28 free fermions in a heptomino

A B · C
D E F G

A to G are unit squares. Spinless fermions fill the lowest 28 levels λₙ of the continuum −∇² in their union, which has hard walls. Bound each level and the total energy. Which level is sin πx sin πy?

Bounds are rounded outwards (lower ones down, upper ones up). Gaps and percentages come from the printed bounds.

With area 7, the Li–Yau bound on the sum is 2π×28²/7 ≥ 703.7. Cutting the region into rectangles, and freeing each side that isn't entirely wall, lowers every level. A rectangle's levels are π² times the sum of (half-waves/length)² along x and y:

piece | size | hard on | levels/π²
ABDE | 2×2 | left, bottom, top | (1/4)² + (1/2)² = 5/16; (3/4)² + (1/2)² = 13/16; (1/4)² + 1 = 17/16; (3/4)² + 1 = 25/16; (5/4)² + (1/2)² = 29/16; (1/4)² + (3/2)² = 37/16; (5/4)² + 1 = 41/16; (3/4)² + (3/2)² = 45/16; (7/4)² + (1/2)² = 53/16; (5/4)² + (3/2)² = 61/16; (1/4)² + 2² = 65/16; (7/4)² + 1 = 65/16; (3/4)² + 2² = 73/16; (7/4)² + (3/2)² = 85/16; (9/4)² + (1/2)² = 85/16; (5/4)² + 2² = 89/16; too high: (9/4)² + 1 = 97/16
CG | 1×2 | right, bottom, top | (1/2)² + (1/2)² = 1/2; (1/2)² + 1 = 5/4; (1/2)² + (3/2)² = 5/2; (3/2)² + (1/2)² = 5/2; (3/2)² + 1 = 13/4; (1/2)² + 2² = 17/4; (3/2)² + (3/2)² = 9/2; too high: (3/2)² + 2² = 25/4
F | 1×1 | bottom, top | 0 + 1 = 1; 1 + 1 = 2; 0 + 2² = 4; 1 + 2² = 5; 2² + 1 = 5; too high: 2² + 2² = 8

Hard partitions raise every level:

piece | size | levels/π²
ABDE | 2×2 | (1/2)² + (1/2)² = 1/2; (1/2)² + 1 = 5/4; 1 + (1/2)² = 5/4; 1 + 1 = 2; (1/2)² + (3/2)² = 5/2; (3/2)² + (1/2)² = 5/2; 1 + (3/2)² = 13/4; (3/2)² + 1 = 13/4; (1/2)² + 2² = 17/4; 2² + (1/2)² = 17/4; (3/2)² + (3/2)² = 9/2; 1 + 2² = 5; 2² + 1 = 5; (3/2)² + 2² = 25/4; 2² + (3/2)² = 25/4; (1/2)² + (5/2)² = 13/2; (5/2)² + (1/2)² = 13/2; 1 + (5/2)² = 29/4; (5/2)² + 1 = 29/4; too high: 2² + 2² = 8
CG | 1×2 | 1 + (1/2)² = 5/4; 1 + 1 = 2; 1 + (3/2)² = 13/4; 2² + (1/2)² = 17/4; 1 + 2² = 5; 2² + 1 = 5; 2² + (3/2)² = 25/4; 1 + (5/2)² = 29/4; too high: 2² + 2² = 8
F | 1×1 | 1 + 1 = 2; 1 + 2² = 5; 2² + 1 = 5; too high: 2² + 2² = 8

Crouzeix–Raviart levels μₙ on triangles of diameter at most h give 1/λₙ ≤ 1/μₙ + (0.1893h)² (Liu). This proves λ₃₀ ≥ 68.8, which lets the Lehmann–Goerisch method turn 29 piecewise polynomial Ritz functions into lower bounds. Level by level, there are four lower bounds and two upper ones:

n | ≥ cut | ≥ enclosing 4×2 box | ≥ Liu | ≥ Lehmann | ≤ Ritz | ≤ partitioned
1 | 3.08 | 3.08 | 4.68 | 4.6987 | 4.6988 | 4.94
2 | 4.93 | 4.93 | 9.24 | 9.2971 | 9.2972 | 12.34
3 | 8.01 | 8.01 | 10.55 | 10.6068 | 10.6069 | 12.34
4 | 9.86 | 10.48 | 12.27 | 12.3144 | 12.3145 | 12.34
5 | 10.48 | 12.33 | 14.10 | 14.1453 | 14.1454 | 19.74
6 | 12.33 | 12.33 | 17.05 | 17.1318 | 17.1319 | 19.74
7 | 15.42 | 15.42 | 19.64 | 19.7392 | 19.7393 | 19.74
8 | 17.88 | 17.88 | 22.42 | 22.5557 | 22.5558 | 24.68
9 | 19.73 | 19.73 | 24.37 | 24.4950 | 24.4951 | 24.68
10 | 22.82 | 22.82 | 26.38 | 26.5400 | 26.5401 | 32.08
11 | 24.67 | 24.67 | 30.30 | 30.5286 | 30.5287 | 32.08
12 | 24.67 | 24.67 | 31.34 | 31.5952 | 31.5953 | 32.08
13 | 25.29 | 25.29 | 31.69 | 31.9781 | 31.9782 | 41.95
14 | 27.75 | 27.75 | 36.64 | 36.9750 | 36.9752 | 41.95
15 | 32.07 | 32.07 | 39.64 | 40.0151 | 40.0154 | 41.95
16 | 32.69 | 32.07 | 41.19 | 41.5773 | 41.5776 | 44.42
17 | 37.62 | 32.69 | 41.80 | 42.1523 | 42.1526 | 49.35
18 | 39.47 | 37.62 | 44.08 | 44.5252 | 44.5254 | 49.35
19 | 40.09 | 40.09 | 45.24 | 45.6693 | 45.6696 | 49.35
20 | 40.09 | 40.09 | 46.91 | 47.3962 | 47.3966 | 49.35
21 | 41.94 | 41.94 | 48.81 | 49.3477 | 49.3482 | 49.35
22 | 44.41 | 41.94 | 48.81 | 49.3477 | 49.3482 | 49.35
23 | 45.03 | 44.41 | 52.83 | 53.5326 | 53.5332 | 61.69
24 | 49.34 | 45.03 | 55.77 | 56.4809 | 56.4818 | 61.69
25 | 49.34 | 49.34 | 58.27 | 59.1127 | 59.1142 | 61.69
26 | 52.43 | 49.34 | 60.72 | 61.6480 | 61.6496 | 64.16
27 | 52.43 | 52.43 | 62.71 | 63.6132 | 63.6168 | 64.16
28 | 54.89 | 52.43 | 63.35 | 64.1008 | 64.1091 | 71.56

Below, bracketing sums the cut and partitioned columns, and the finer Liu row and the last row sum theirs. The other rows are separate runs. Rows with a polynomial degree use Lehmann–Goerisch and Ritz, on meshes that are plain or graded towards the re-entrant corners. Liu's totals are compared with the last upper bound.

method | size | total ≥ | total ≤ | gap/upper | time
bracketing | 3 and 3 pieces | 838 | 1099 | 24% | –
Liu, h = 0.25 | 644 edges | 871.7 | – | 14% | 0.1 s
Liu, h = 0.063 | 10640 edges | 1000 | – | 1.1% | 2.3 s
degree 2 | 197 functions | no bound, as Ritz value 29 is 72.08 | 1046 | – | 20 ms
degree 3 | 463 functions | 990 | 1015 | 2.5% | 50 ms
degree 3, graded | 667 functions | 994 | 1014 | 2.0% | 90 ms
degree 5, graded | 2491 functions | 1011.119 | 1011.141 | 0.0022% | 0.2 s

The function sin πx sin πy vanishes on every grid line, so 2π² = 19.739… is an exact level. Only the enclosure of λ₇ contains it, so it is that level, and simple. It has 7 nodal domains, which is all that Courant's theorem allows.